Testing whether energies add for a quartic potential on the line

(a) A particle on the line has H = −d²/dx² + V with V = 9x⁴ + |x|³/2 + x²/2 (ħ²/2m = 1). E₀ is its lowest energy among odd states. Writing ψ = xf(|x|) makes f a radial function in 3 dimensions, with ∇²f = f″ + 2f′/x and weight x². Below, x stands for |x|. Let e₁ and e₂ be the corresponding energies with V replaced by V₁ = x³/2 and by V₂ = 9x⁴ + x²/2. Prove or refute the claim E₀ ≥ e₁ + e₂.
(b) As in (a), with V = 9x⁴ + |x|³/2 + 2x², V₁ = 2x² and V₂ = 9x⁴ + x³/2.

Bounds are rounded outwards (lower ones down, upper ones up). Percentages and bounds on e₁ + e₂ come from the rounded numbers as printed.

(a) Adding the two Hamiltonians counts the kinetic energy twice, so the claim is not automatic. For real W(x), integrating ‖f′ + Wf‖² by parts gives H = A†A + U, with A = d/dx + W and U = V + div W − W², where div W = W′ + 2W/x (it is enough to treat f that vanish near x = 0). As A†A ≥ 0, H ≥ inf U, and a number lies under U if the difference can be written with no negative term.

For V₁. With W = ax, U = x³/2 − a²x² + 3a, and inf U is largest near a = 0.967. For W = x,
  div W = 3 and W² = x²
  U = x³/2 − x² + 3
  U − 12/5 = x³/2 − x² + 3/5 = (x − 4/3)²(x/2 + 1/3) + 1/135 ≥ 0
so e₁ ≥ 12/5 = 2.4.

For V₂. With W = bx² + ax, U = (9 − b²)x⁴ − 2abx³ + (1/2 − a²)x² + 4bx + 3a, and inf U is largest near a = 2.55 and b = 1.04. For W = x² + 5x/2,
  div W = 4x + 15/2 and W² = x⁴ + 5x³ + 25x²/4
  U = 8x⁴ − 5x³ − 23x²/4 + 4x + 15/2
  U − 37/5 = 8x⁴ − 5x³ − 23x²/4 + 4x + 1/10 = x(x − 3/4)²(8x + 7) + x²/4 + x/16 + 1/10 ≥ 0
so e₂ ≥ 37/5 = 7.4.

For V. The state f = e^(−a²x²/2) has ⟨xⁿ⁺²⟩/⟨xⁿ⟩ = (n + 3)/(2a²) and ⟨x⟩ = 2/(√π·a), and kinetic energy 3a²/2. So ⟨H⟩ = 3a²/2 + 135/(4a⁴) + 2/(√π·a³) + 3/(4a²), which has a minimum near a = 1.91, and a = 2 gives E₀ ≤ 6 + 135/64 + 1/(4√π) + 3/16 = 531/64 + 1/(4√π) < 8.44.

So E₀ ≤ 8.44 < 9.80 ≤ e₁ + e₂, and the claim is false. Numerically (uncertified) e₁ ≈ 2.615, e₂ ≈ 8.119 and E₀ ≈ 8.284, so the sum is off by 30% of the height above the bottom of the well.

(b) For V₁. With W = ax, U = (2 − a²)x² + 3a, and inf U is largest near a = 1.41. For W = 141x/100,
  div W = 423/100 and W² = 19881x²/10000
  U = 119x²/10000 + 423/100
  U − 423/100 = 119x²/10000 ≥ 0
so e₁ ≥ 423/100 = 4.23.

For V₂. With W = ax, U = 9x⁴ + x³/2 − a²x² + 3a, and inf U is largest near a = 3.06. For W = 3x,
  div W = 9 and W² = 9x²
  U = 9x⁴ + x³/2 − 9x² + 9
  U − 55/8 = 9x⁴ + x³/2 − 9x² + 17/8 = (x − 2/3)²(9x² + 25x/2 + 49/33) + (24/11)(x − 59/72)² ≥ 0
so e₂ ≥ 55/8 > 6.87.

For V. The state f = e^(−a²x²/2) has ⟨xⁿ⁺²⟩/⟨xⁿ⟩ = (n + 3)/(2a²) and ⟨x⟩ = 2/(√π·a), and kinetic energy 3a²/2. So ⟨H⟩ = 3a²/2 + 135/(4a⁴) + 2/(√π·a³) + 3/a², which has a minimum near a = 1.95, and a = 2 gives E₀ ≤ 6 + 135/64 + 1/(4√π) + 3/4 = 567/64 + 1/(4√π) < 9.01.

So E₀ ≤ 9.01 < 11.10 ≤ e₁ + e₂, and the claim is false. Numerically (uncertified) e₁ ≈ 4.243, e₂ ≈ 8.072 and E₀ ≈ 8.902, so the sum is off by 38% of the height above the bottom of the well.